Cluster expansion of a lattice gas on the pyrochlore lattice: how to share the energy among clusters

The infinite pyrochlore lattice has sites (0,0,0), (1,1,0), (1,0,1), (0,1,1), repeated with periods (2,2,0), (2,0,2) and (0,2,2), with metric R² = x² + y² + z². Each site has an occupation n = 0 or 1, and H = Σ V nᵢnⱼ + Σ W nᵢnⱼnₖ − Σ μ nᵢ, counting each pair once, with couplings labelled by symmetry class. W acts on every image of the equilateral triangle (0,0,0), (1,1,0), (1,0,1) (2 per site).

class | R² | example | pairs per site
1 | 2 | (0,0,0) to (1,1,0) | 3
2 | 6 | (0,0,0) to (2,−1,1) | 6
3 | 8 | (0,0,0) to (−2,2,0), no site at its midpoint | 3

Bound the ground-state energy per site, E₀, for (V₁, V₂, V₃, W, μ) = (3, −1, 1, 1, 5), (5, 2, 1, 2, 31) and (4, 1, 1, −1, 9).

With spatial averages θ = ⟨n⟩, P = ⟨nᵢnⱼ⟩ and T = ⟨nᵢnⱼnₖ⟩, the energy per site is E = 3V₁P₁ + 6V₂P₂ + 3V₃P₃ + 2WT − μθ. If a cluster's energy ε averages to E over its symmetry images, then E₀ ≥ min ε. Equal shares divide each coefficient by the number of such terms in the cluster. Optimized shares, from a linear program, move weight between terms that are congruent under the lattice's symmetries. Consistent marginals also allow differences of congruent products that are not in H, which average to zero too. Every bound is checked exactly on all states. The clusters need not be nested, and a site's letter also stands for its value.

sites | cluster | terms in θ, P₁, P₂, P₃, T | states up to symmetry
6 | a (1,1,0), b (2,2,0), c (1,0,1), d (0,1,1), e (2,0,2), f (0,2,2) | 6, 6, 6, 3, 1 | 20
7 | a (0,0,0), b (1,1,0), c (2,2,0), d (1,0,1), e (0,1,1), f (2,0,2), g (0,2,2) | 7, 9, 6, 3, 4 | 40
8 | a (0,0,0), b (1,1,0), c (2,2,0), d (3,3,0), e (1,0,1), f (0,1,1), g (3,2,1), k (2,3,1) | 8, 13, 4, 2, 8 | 88
12 | a (1,1,0), b (2,2,0), c (1,0,1), d (0,1,1), e (3,2,1), f (2,3,1), g (2,0,2), k (3,1,2), l (0,2,2), m (1,3,2), o (2,1,3), p (1,2,3) | 12, 18, 24, 12, 4 | 218

The 7-site cluster can be checked by hand. The table below lists its states up to symmetry, with their sums of the terms in θ, P₁, P₂, P₃, T, and their energies.
For (3, −1, 1, 1, 5), equal shares for (θ, P₁, P₂, P₃, T) are (−5/7, 1, −1, 1, 1/2), which gives ε₁ ≥ −22/7. Adding (5/7)(c + f + g) − (15/28)(b + d + e) − (15/28)a − (bc + df + eg) + (bd + be + de), which averages to 0, gives ε₁′ ≥ −5/2.
For (5, 2, 1, 2, 31), equal shares are (−31/7, 5/3, 2, 1, 1), which gives ε₂ ≥ −103/7. Adding (3/7)(c + f + g) − (73/42)(b + d + e) + (55/14)a + (1/3)(bc + df + eg) + (7/6)(bd + be + de) − (3/2)(ab + ad + ae), which averages to 0, gives ε₂′ ≥ −19/2.
For (4, 1, 1, −1, 9), equal shares are (−9/7, 4/3, 1, 1, −1/2), which gives ε₃ ≥ −20/7. Adding (2/7)(c + f + g) − (13/28)(b + d + e) + (15/28)a − (1/3)(bc + df + eg) + (5/12)(bd + be + de) − (1/12)(ab + ad + ae), which averages to 0, gives ε₃′ ≥ −7/4.

abcdefg | sums of its terms | 14ε₁ | 4ε₁′ | 21ε₂ | 6ε₂′ | 42ε₃ | 4ε₃′
0000000 | 0, 0, 0, 0, 0 | 0 | 0 | 0 | 0 | 0 | 0
0000001 | 1, 0, 0, 0, 0 | −10 | 0 | −93 | −24 | −54 | −4
0000011 | 2, 0, 0, 1, 0 | −6 | 4 | −165 | −42 | −66 | −4
0000100 | 1, 0, 0, 0, 0 | −10 | −5 | −93 | −37 | −54 | −7
0000101 | 2, 1, 0, 0, 0 | −6 | −5 | −151 | −49 | −52 | −7
0000110 | 2, 0, 1, 0, 0 | −34 | −9 | −144 | −49 | −66 | −7
0000111 | 3, 1, 1, 1, 0 | −16 | −5 | −181 | −55 | −22 | −3
0001100 | 2, 1, 0, 0, 0 | −6 | −2 | −151 | −57 | −52 | −7
0001101 | 3, 2, 1, 0, 0 | −16 | −6 | −167 | −57 | −8 | −3
0001111 | 4, 3, 2, 1, 0 | −12 | −6 | −162 | −51 | 78 | 5
0010011 | 3, 0, 0, 3, 0 | 12 | 12 | −216 | −54 | −36 | 0
0010110 | 3, 0, 2, 1, 0 | −44 | −9 | −174 | −55 | −36 | −3
0010111 | 4, 1, 2, 3, 0 | −12 | −1 | −190 | −55 | 50 | 5
0011100 | 3, 1, 2, 0, 0 | −44 | −10 | −160 | −57 | −22 | −3
0011101 | 4, 2, 3, 1, 0 | −40 | −10 | −155 | −51 | 64 | 5
0011111 | 5, 3, 4, 3, 0 | −22 | −6 | −129 | −39 | 192 | 17
0101100 | 3, 3, 0, 0, 1 | 19 | 11 | −153 | −54 | −15 | −2
0101101 | 4, 4, 2, 0, 1 | −5 | 3 | −127 | −42 | 71 | 6
0101111 | 5, 5, 4, 1, 1 | −15 | −1 | −80 | −24 | 199 | 18
0111111 | 6, 6, 6, 3, 1 | −11 | −1 | −12 | 0 | 369 | 34
1000000 | 1, 0, 0, 0, 0 | −10 | −5 | −93 | −3 | −54 | −3
1000001 | 2, 0, 0, 0, 0 | −20 | −5 | −186 | −27 | −108 | −7
1000011 | 3, 0, 0, 1, 0 | −16 | −1 | −258 | −45 | −120 | −7
1000100 | 2, 1, 0, 0, 0 | −6 | −6 | −151 | −39 | −52 | −5
1000101 | 3, 2, 0, 0, 0 | −2 | −6 | −209 | −51 | −50 | −5
1000110 | 3, 1, 1, 0, 0 | −30 | −10 | −202 | −51 | −64 | −5
1000111 | 4, 2, 1, 1, 0 | −12 | −6 | −239 | −57 | −20 | −1
1001100 | 3, 3, 0, 0, 1 | 19 | 3 | −153 | −52 | −15 | −2
1001101 | 4, 4, 1, 0, 1 | 9 | −1 | −169 | −52 | 29 | 2
1001111 | 5, 5, 2, 1, 1 | 13 | −1 | −164 | −46 | 115 | 10
1010011 | 4, 0, 0, 3, 0 | 2 | 7 | −309 | −57 | −90 | −3
1010110 | 4, 1, 2, 1, 0 | −40 | −10 | −232 | −57 | −34 | −1
1010111 | 5, 2, 2, 3, 0 | −8 | −2 | −248 | −57 | 52 | 7
1011100 | 4, 3, 2, 0, 1 | −19 | −5 | −162 | −52 | 15 | 2
1011101 | 5, 4, 3, 1, 1 | −15 | −5 | −157 | −46 | 101 | 10
1011111 | 6, 5, 4, 3, 1 | 3 | −1 | −131 | −34 | 229 | 22
1101100 | 4, 6, 0, 0, 4 | 72 | 24 | −78 | −36 | 36 | 4
1101101 | 5, 7, 2, 0, 4 | 48 | 16 | −52 | −24 | 122 | 12
1101111 | 6, 8, 4, 1, 4 | 38 | 12 | −5 | −6 | 250 | 24
1111111 | 7, 9, 6, 3, 4 | 42 | 12 | 63 | 18 | 420 | 40

For (3, −1, 1, 1, 5), take particles only where 2x + y ≡ 0, 3 mod 4 (8-site cell, space group P4₁22). Its moments (θ, P₁, P₂, P₃, T) are (1/2, 1/6, 1/3, 1/6, 0), so E₀ ≤ −5/2. The table gives a lowest state of each cluster under equal shares, and its lower bounds. Gaps, in brackets, are relative to the ordering energy (a uniformly random configuration’s energy minus this one’s), −3/4 + 5/2 = 7/4. Consistent marginals gain nothing over optimized shares on these clusters.

sites | lowest state | equal | optimized
6 | 010110 | −7/2 (57%) | −8/3 (9.5%)
7 | 0010110 | −22/7 (37%) | −5/2
8 | 00101100 | −435/104 (96%) | −3 (29%)
12 | 010100110101 | −3 (29%) | −8/3 (9.5%)

So E₀ = −5/2. On 6 sites equal shares pick 010110, which, averaged over the cluster's symmetries, gives ⟨a⟩ = 1/3 but ⟨b⟩ = 2/3, although these are congruent.

For (5, 2, 1, 2, 31), take particles only where x ≡ 0 mod 2 (4-site cell, space group Imma). Its moments are (1/2, 1/6, 1/6, 1/2, 0), so E₀ ≤ −19/2. Gaps, in brackets, are relative to the ordering energy, −15/2 + 19/2 = 2. Consistent marginals gain nothing over optimized shares on these clusters.

sites | lowest state | equal | optimized
6 | 010011 | −25/2 (150%) | −86/9 (2.8%)
7 | 1010011 | −103/7 (261%) | −19/2
8 | 10010110 | −343/26 (185%) | −21/2 (50%)
12 | 000110111100 | −29/3 (8.3%) | −19/2

So E₀ = −19/2.

For (4, 1, 1, −1, 9), take particles only at (0,0,0), (2,3,1), (0,5,1), (1,2,3), with periods (2,0,2), (2,4,−2), (−2,4,2) (16-site cell, space group P2/c). Its moments are (1/4, 0, 1/16, 1/24, 0), so E₀ ≤ −7/4. Gaps, in brackets, are relative to the ordering energy, 1/2 + 7/4 = 9/4. Consistent marginals gain nothing over optimized shares on these clusters. An entry “same” repeats the bound to its left.

sites | lowest state | equal | optimized
6 | 000011 | −2 (11%) | same
7 | 1000011 | −20/7 (49%) | −7/4
8 | 10010110 | −69/26 (40%) | −9/4 (22%)
12 | 000110100100 | −2 (11%) | same

So E₀ = −7/4. On 7 sites equal shares pick 1000011, which gives ⟨b⟩ = 0 but ⟨c⟩ = 2/3.

The linear programs for the two largest clusters took 0.07 s on 8 sites and 0.08 s on 12 sites.